Exactly solvable pieces for the SU(3) Heisenberg model on the deltoidal trihexagonal lattice with centred squares, J = (1, 1, 1, 1, 1)

SU(3) spins, each with three colours, sit on the infinite deltoidal trihexagonal lattice with centred squares. Its 2D cell has twelve sites (A, B1 to B3, C1, C2, D1 to D6), and B1(−1,1) is B1 shifted by (−1,1) cells. Each cell's 36 bonds form five symmetry classes:
class 1, J₁ = 1: A–B1, A–B1(−1,1), A–B2, A–B2(0,1), A–B3, A–B3(−1,0) (making a connected net)
class 2, J₂ = 1: B1–C1, B1–C2, B2–C1, B2–C2(−1,0), B3–C1(0,1), B3–C2 (making a connected net)
class 3, J₃ = 1: B1–D1, B1–D2, B1–D3, B1–D5, B2–D1, B2–D2(−1,0), B2–D4(−1,0), B2–D6(0,−1), B3–D3(0,1), B3–D4, B3–D5, B3–D6 (spokes, making a connected net)
class 4, J₄ = 1: C1–D1, C1–D3, C1–D6(0,−1), C2–D2, C2–D4, C2–D5 (spokes, making three-arm stars)
class 5, J₅ = 1: A–D1, A–D2(−1,1), A–D3(−1,1), A–D4(−1,0), A–D5, A–D6 (spokes, making six-arm stars)
H = Σ J Pᵢⱼ counts each bond once, and Pᵢⱼ swaps two sites' colours. Bound the ground-state energy per site, e.

Decimal bounds are rounded outwards (lower ones down, upper ones up). Gaps and percentages come from the printed numbers.

Let pₖ be the mean of ⟨P⟩ over class k. The classes have 1/2, 1/2, 1, 1/2 and 1/2 bonds per site, so e = (1/2)p₁ + (1/2)p₂ + p₃ + (1/2)p₄ + (1/2)p₅. An operator inequality on a small piece, averaged over its symmetry copies, constrains p₁, p₂, p₃, p₄ and p₅ in any state. Minimizing e under such constraints gives a lower bound. A piece's sites are numbered as listed. The sum C of all swaps within a set equals Σ (column − row) over the boxes of its Young diagram, which has at most three rows, and subsets' diagrams combine by the Littlewood–Richardson rule. Diagrams are given by row lengths, in the order of the C terms.

Single bonds allow −1 ≤ p₁, p₂, p₃, p₄, p₅ ≤ 1, so e ≥ −3, with the optimum p = (−1, −1, −1, −1, −1).

Stars.
(a) On the six-arm star {A, D1, D5, D6, D4(−1,0), D2(−1,1), D3(−1,1)}, P₁₂+P₁₃+P₁₄+P₁₅+P₁₆+P₁₇ = C(1…7) − C(2…7) has minimum −2, at [3,3,1] [3,3] (C = 1, 3), [4,2,1] [4,2] (C = 3, 5) and [5,1,1] [5,1] (C = 7, 9), and next −1. Its six bonds of class 5 give 6p₅ ≥ −2, which the last optimum's −6 violates.
(b) The six-arm star {C1, B1, B2, D1, D3, B3(0,−1), D6(0,−1)} has the levels of (a). Its bonds 1–2, 1–3, 1–6 (class 2) and 1–4, 1–5, 1–7 (class 4) give 3p₂ + 3p₄ ≥ −2, which the last optimum's −6 violates.
(c) The six-arm star {B1, A, D1, D2, D3, D5, A(1,−1)} has the levels of (a). Its bonds 1–2, 1–7 (class 1) and 1–3, 1–4, 1–5, 1–6 (class 3) give 2p₁ + 4p₃ ≥ −2, which the last optimum's −6 violates.
By (a), (b) and (c), e = (1/12)(6p₅) + (1/6)(3p₂ + 3p₄) + (1/4)(2p₁ + 4p₃) ≥ −1/6 − 1/3 − 1/2 = −1, now at p = (0, 0, −1/2, −2/3, −1/3).

Simplices gain nothing, as p = (0, 0, −1/2, −2/3, −1/3) still satisfies both inequalities kept for these pieces: p₁ + p₃ + p₅ ≥ −3, from equal weights on the triangle {A, B2, D1}; and p₂ + p₃ + p₄ ≥ −3, from equal weights on the triangle {B2, C1, D1}.

Complete multipartite pieces.
(d) On the square {B1, C1, D1, D3} (opposite corners first), P₁₃+P₁₄+P₂₃+P₂₄ = C(1…4) − C(3,4) − C(1,2) has minimum −2, at [2,1,1] [2] [1,1] (C = −2, 1, −1) and [2,2] [2] [2] (C = 0, 1, 1), up to swapping like groups of sites, and next 0, for example at [2,1,1] [1,1] [1,1] (C = −2, −1, −1). Its bonds 1–3, 1–4 (class 3) and 2–3, 2–4 (class 4) give 2p₃ + 2p₄ ≥ −2, which the last optimum's −7/3 violates.
The new optimum also rests on pieces of an earlier kind.
(e) The six-arm star {B1, C1, C2, D1, D2, D3, D5} has the levels of (a). Its bonds 1–2, 1–3 (class 2) and 1–4, 1–5, 1–6, 1–7 (class 3) give 2p₂ + 4p₃ ≥ −2, which the last optimum's −2 just meets.
(f) On the twelve-arm star {A, B1, B2, B3, D1, D5, D6, B2(0,1), B3(−1,0), D4(−1,0), B1(−1,1), D2(−1,1), D3(−1,1)}, P₁₂+P₁₃+P₁₄+P₁₅+P₁₆+P₁₇+P₁₈+P₁₉+P₁,₁₀+P₁,₁₁+P₁,₁₂+P₁,₁₃ = C(1…13) − C(2…13) has minimum −2, at [6,6,1] [6,6] (C = 22, 24), [7,5,1] [7,5] (C = 24, 26), [8,4,1] [8,4] (C = 28, 30) and others, and next −1. Its six class-1 and six class-5 bonds give 6p₁ + 6p₅ ≥ −2, which the last optimum's −2 just meets.
By (b), (e), (f) and (d), e = (1/18)(3p₂ + 3p₄) + (1/6)(2p₂ + 4p₃) + (1/12)(6p₁ + 6p₅) + (1/6)(2p₃ + 2p₄) ≥ −1/9 − 1/3 − 1/6 − 1/3 = −17/18, now at p = (0, −1/9, −4/9, −5/9, −1/3).

Pieces with weighted inner bonds.
(g) On the 7-site piece {B1, C1, D1, D3, C2, D2, D5}, P₁₂+P₁₃+P₁₄+P₁₅+P₁₆+P₁₇+P₂₃+P₂₄+P₅₆+P₅₇ = C(1…7) − C(2…7) + C(5…7) − C(6,7) + C(2…4) − C(3,4) has minimum −4, at [3,2,2] [3,2,1] [2,1] [2] [1³] [1,1] (C = −1, 0, 0, 1, −3, −1), [3,3,1] [3,3] [2,1] [2] [2,1] [2] (C = 1, 3, 0, 1, 0, 1) and [4,2,1] [4,2] [2,1] [2] [2,1] [2] (C = 3, 5, 0, 1, 0, 1), up to swapping like groups of sites, and next −3. Its bonds 1–2, 1–5 (class 2), 1–3, 1–4, 1–6, 1–7 (class 3) and 2–3, 2–4, 5–6, 5–7 (class 4) give 2p₂ + 4p₃ + 4p₄ ≥ −4, which the last optimum's −38/9 violates.
By (e), (f) and (g), e = (1/8)(2p₂ + 4p₃) + (1/12)(6p₁ + 6p₅) + (1/8)(2p₂ + 4p₃ + 4p₄) ≥ −1/4 − 1/6 − 1/2 = −11/12, now at p = (0, 0, −1/2, −1/2, −1/3).

Trial states give upper bounds.
A group of n sites, antisymmetrized in n colours, has P = −1 inside. Between groups of n and m sites with s colours in common, ⟨P⟩ = s/(nm).
Colour {A, B3(−1,0), D3(−1,1)} with 1,2,3, {B1, D2, D5} with 1,2,3, {B2, C2(−1,0), D4(−1,0)} with 1,2,3 and {C1, D1, D6(0,−1)} with 1,2,3, and repeat in every cell. Then p₁ = (−1 + 5 × 1/3)/6 = 1/9, p₂ = (−1 + 5 × 1/3)/6 = 1/9, p₃ = (4 × (−1) + 8 × 1/3)/12 = −1/9, p₄ = (3 × (−1) + 3 × 1/3)/6 = −1/3 and p₅ = (−1 + 5 × 1/3)/6 = 1/9, so e ≤ −1/9 < −0.1111.
Random colours have e = 1, and the trial state gains 10/9 on that.

Each row keeps the pieces above it, except in the last column. Gaps run from the exact fractions above to the −1/9 of the trial state, relative to that gain.
pieces added | inequalities kept for these pieces (the strongest for each left side) | e ≥ | gap | e ≥ from these and single bonds
single bonds | 10 | −3.0000 | 260% | −3.0000
stars | 37 | −1.0000 | 80% | −1.0000
simplices | 2 | −1.0000 | 80% | −3.0000
complete multipartite pieces | 8 | −0.9445 | 75% | −1.5000
pieces with weighted inner bonds | 139 | −0.9167 | 73% | −1.0000
The last column also rests on:
  2p₃ + 2p₅ ≥ −2, from equal weights on the square {A, B1, D1, D5} (opposite corners first)
  p₁ + p₂ + p₄ + p₅ ≥ −2, from equal weights on the square {A, C1, B1, D1} (opposite corners first)
  2p₁ + 2p₃ ≥ −2, from equal weights on the square {A, D1, B1, B2} (opposite corners first)
  2p₂ + 2p₃ ≥ −2, from equal weights on the square {B1, B2, C1, D1} (opposite corners first)
  2p₁ + 2p₂ + 4p₃ + 4p₄ ≥ −4, from weights 1 (1–2, 1–3, 1–4, 1–5, 1–6, 1–7, 1–8, 1–9, 4–5, 4–6, 7–8, 7–9) on the 9-site piece {B1, A, A(1,−1), C1, D1, D3, C2, D2, D5}
  2p₁ + 2p₂ + 4p₃ + 4p₅ ≥ −4, from weights 1 (1–2, 1–3, 1–4, 1–5, 1–6, 1–7, 1–8, 1–9, 4–5, 4–6, 7–8, 7–9) on the 9-site piece {B1, C1, C2, A, D1, D5, A(1,−1), D2, D3}
  for complete multipartite pieces, e = (1/8)(2p₃ + 2p₅) + (1/4)(p₁ + p₂ + p₄ + p₅) + (1/8)(2p₁ + 2p₃) + (1/8)(2p₂ + 2p₃) + (1/8)(2p₃ + 2p₄) ≥ −1/4 − 1/2 − 1/4 − 1/4 − 1/4 = −3/2
  for pieces with weighted inner bonds, e = (1/8)(2p₁ + 2p₂ + 4p₃ + 4p₄) + (1/8)(2p₁ + 2p₂ + 4p₃ + 4p₅) ≥ −1/2 − 1/2 = −1
Of the inequalities kept in all rows together, 171 aren't printed above, as no bound in the table needs them.

So −0.9167 ≤ e ≤ −0.1111. The trial state leaves slack 16/9 in (e), 10/3 in (f) and 22/9 in (g). Multiplied by 1/8, 1/12 and 1/8, that is 28%, 34% and 38% of the gap of 29/36. With e ≤ −1/9, single bonds and the lettered inequalities force p₃ ≤ 0.389; p₅ ≥ −0.334.

With unweighted pieces alone, the bound depends on the number of colours as follows:
colours | inequalities that decide | e ≥
2 | p₁ + p₃ + p₅ ≥ 0 (triangle); p₂ + p₃ + p₄ ≥ 0 (triangle) | 0
3 | 3p₂ + 3p₄ ≥ −2 (six-arm star); 2p₂ + 4p₃ ≥ −2 (six-arm star); 6p₁ + 6p₅ ≥ −2 (twelve-arm star); 2p₃ + 2p₄ ≥ −2 (square) | −17/18
4 | 6p₅ ≥ −3 (six-arm star); 3p₂ + 3p₄ ≥ −3 (six-arm star); 2p₁ + 4p₃ ≥ −3 (six-arm star) | −3/2
5 | p₄ ≥ −1 (bond); 6p₅ ≥ −4 (six-arm star); 2p₁ + 2p₂ + 4p₃ ≥ −4 (eight-arm star) | −11/6
6 | p₄ ≥ −1 (bond); 6p₅ ≥ −5 (six-arm star); 2p₁ + 2p₂ + 4p₃ ≥ −5 (eight-arm star) | −13/6
8 | p₂ ≥ −1 (bond); p₃ ≥ −1 (bond); p₄ ≥ −1 (bond); 6p₁ + 6p₅ ≥ −7 (twelve-arm star) | −31/12